A sum of squares for the transverse-field Ising model on a wheel with six spokes

Each site has a spin ½ with Pauli matrices X, Y, Z, and a string is a product of these. Enclose the lowest eigenvalue E₀ of
  (a) H = −2Z₁Z₂ − 2Z₁Z₆ − Z₁Z₇ − 2Z₂Z₃ − Z₂Z₇ − 2Z₃Z₄ − Z₃Z₇ − 2Z₄Z₅ − Z₄Z₇ − 2Z₅Z₆ − Z₅Z₇ − Z₆Z₇ − 2X₁ − 2X₂ − 2X₃ − 2X₄ − 2X₅ − 2X₆ − 2X₇
  (b) H = Z₁Z₂ + Z₁Z₆ + Z₁Z₇ + Z₂Z₃ + Z₂Z₇ + Z₃Z₄ + Z₃Z₇ + Z₄Z₅ + Z₄Z₇ + Z₅Z₆ + Z₅Z₇ + Z₆Z₇ − 5X₁ − 5X₂ − 5X₃ − 5X₄ − 5X₅ − 5X₆ − 4X₇

Bounds are rounded outwards (lower ones down, upper ones up). Unless stated otherwise, percentages come from the rounded numbers as printed.

(a) Giving each term its own lowest eigenvalue, E₀ ≥ −32. The aim is to write the energy as a constant plus squares A†A, whose means cannot be negative. H is unchanged by the site permutations (1 2 3 4 5 6) and (1 3)(4 6). Average the ground state over the group that these generate, and write ≃ between operators that then have equal means. Then H ≃ −12Z₁Z₂ − 6Z₁Z₇ − 12X₁ − 2X₇. In A†A, two strings with real coefficients leave a cross term only if they commute, and a relative factor i reverses that. Take
  A₁ = 2 − 6Z₂Z₇ + 5iZ₂Y₇ − 2iZ₅Y₇ + 2Z₂Z₄ + 2Z₂Z₆
    A₁†A₁ = 77 − 24Z₂Z₇ + 8Z₂Z₄ + 8Z₂Z₆ − 60X₇ + 24Z₂Z₅X₇ − 24Z₄Z₇ − 24Z₆Z₇ − 20Z₂Z₅ + 8Z₄Z₆ ≃ 77 − 72Z₁Z₇ + 24Z₁Z₃ − 60X₇ + 24Z₁Z₄X₇ − 20Z₁Z₄
  A₂ = 9 − 3Z₂Z₃ − 2Z₃Z₄ − 3Z₃Z₇ − 5X₃ + iZ₆Y₇ − Z₃Z₅
    A₂†A₂ = 130 − 54Z₂Z₃ − 36Z₃Z₄ − 54Z₃Z₇ − 90X₃ − 18Z₃Z₅ + 12Z₂Z₄ + 18Z₂Z₇ + 6Z₂Z₅ + 12Z₄Z₇ + 4Z₄Z₅ − 6Z₃Z₆X₇ + 6Z₅Z₇ ≃ 130 − 86Z₁Z₂ − 18Z₁Z₇ − 90X₁ − 6Z₁Z₃ + 6Z₁Z₄ − 6Z₁Z₄X₇
Let W = A₁†A₁ + 4A₂†A₂, and compare it with the energy term by term:
operator | coefficient in W | in 30H
Z₁Z₂ | 4·(−86) = −344 | −360
Z₁Z₇ | −72 + 4·(−18) = −144 | −180
X₁ | 4·(−90) = −360 | −360
X₇ | −60 | −60
Z₁Z₃ | 24 + 4·(−6) = 0 | 0
Z₁Z₄X₇ | 24 + 4·(−6) = 0 | 0
Z₁Z₄ | −20 + 4·6 = 4 | 0
1 | 77 + 4·130 = 597 | 0
So 30H ≃ W − 597 − 16Z₁Z₂ − 36Z₁Z₇ − 4Z₁Z₄. As ⟨W⟩ ≥ 0 and no string's mean exceeds 1 in size, E₀ ≥ (−597 − 16 − 36 − 4)/30 = −653/30 ≥ −21.7667.

For an upper bound, take these blocks side by side (unnormalized, with Z = 1 on ↑):
  |↑⟩ + 5|↓⟩ on site 1, with ⟨X₁⟩ = 5/13, ⟨Z₁⟩ = −12/13
  |↑⟩ + 5|↓⟩ on site 2, with ⟨X₂⟩ = 5/13, ⟨Z₂⟩ = −12/13
  |↑⟩ + 5|↓⟩ on site 3, with ⟨X₃⟩ = 5/13, ⟨Z₃⟩ = −12/13
  |↑⟩ + 5|↓⟩ on site 4, with ⟨X₄⟩ = 5/13, ⟨Z₄⟩ = −12/13
  |↑⟩ + 5|↓⟩ on site 5, with ⟨X₅⟩ = 5/13, ⟨Z₅⟩ = −12/13
  |↑⟩ + 5|↓⟩ on site 6, with ⟨X₆⟩ = 5/13, ⟨Z₆⟩ = −12/13
  |↑⟩ + 5|↓⟩ on site 7, with ⟨X₇⟩ = 5/13, ⟨Z₇⟩ = −12/13
A term's mean is the product of its parts' means in the blocks. This gives ⟨H⟩ = −2·(−12/13)·(−12/13) − 2·(−12/13)·(−12/13) − (−12/13)·(−12/13) − 2·(−12/13)·(−12/13) − (−12/13)·(−12/13) − 2·(−12/13)·(−12/13) − (−12/13)·(−12/13) − 2·(−12/13)·(−12/13) − (−12/13)·(−12/13) − 2·(−12/13)·(−12/13) − (−12/13)·(−12/13) − (−12/13)·(−12/13) − 2·(5/13) − 2·(5/13) − 2·(5/13) − 2·(5/13) − 2·(5/13) − 2·(5/13) − 2·(5/13) = −3502/169 ≤ −20.7218.

Hence −21.7667 ≤ E₀ ≤ −20.7218, a gap of 5.0% of the trial energy's depth below the spectrum's mean (at 0). Numerically (uncertified) E₀ ≈ −20.8401, so the lower bound has 89% of the slack. Of the unrounded lower bound's slack in the ground state, in shares rounded to add up, the squares in turn hold 14%, 51%, and the leftover terms 35%.

(b) Term by term, E₀ ≥ −46. Average as before. Then H ≃ 6Z₁Z₂ + 6Z₁Z₇ − 30X₁ − 4X₇. Take
  A₁ = 5Z₁ + Z₂ + Z₇ − 5iY₁
    A₁†A₁ = 52 + 10Z₁Z₂ + 10Z₁Z₇ − 50X₁ + 2Z₂Z₇ ≃ 52 + 10Z₁Z₂ + 12Z₁Z₇ − 50X₁
Let W = A₁†A₁:
operator | in W | in 2H
Z₁Z₂ | 10 | 12
Z₁Z₇ | 12 | 12
X₁ | −50 | −60
X₇ | 0 | −8
1 | 52 | 0
So 2H ≃ W − 52 + 2Z₁Z₂ − 10X₁ − 8X₇. Thus E₀ ≥ (−52 − 2 − 10 − 8)/2 = −36.

For an upper bound, take the state with X₁ = X₂ = X₃ = X₄ = X₅ = X₆ = X₇ = 1. Only products of the fixed strings have nonzero means, so ⟨Z₁Z₂⟩ = ⟨Z₁Z₆⟩ = ⟨Z₁Z₇⟩ = ⟨Z₂Z₃⟩ = ⟨Z₂Z₇⟩ = ⟨Z₃Z₄⟩ = ⟨Z₃Z₇⟩ = ⟨Z₄Z₅⟩ = ⟨Z₄Z₇⟩ = ⟨Z₅Z₆⟩ = ⟨Z₅Z₇⟩ = ⟨Z₆Z₇⟩ = 0. This gives ⟨H⟩ = −5 − 5 − 5 − 5 − 5 − 5 − 4 = −34.

Hence −36 ≤ E₀ ≤ −34, a gap of 5.9% of the trial energy's depth below the spectrum's mean (at 0). Numerically E₀ ≈ −34.5500, so the lower bound has 73% of the slack.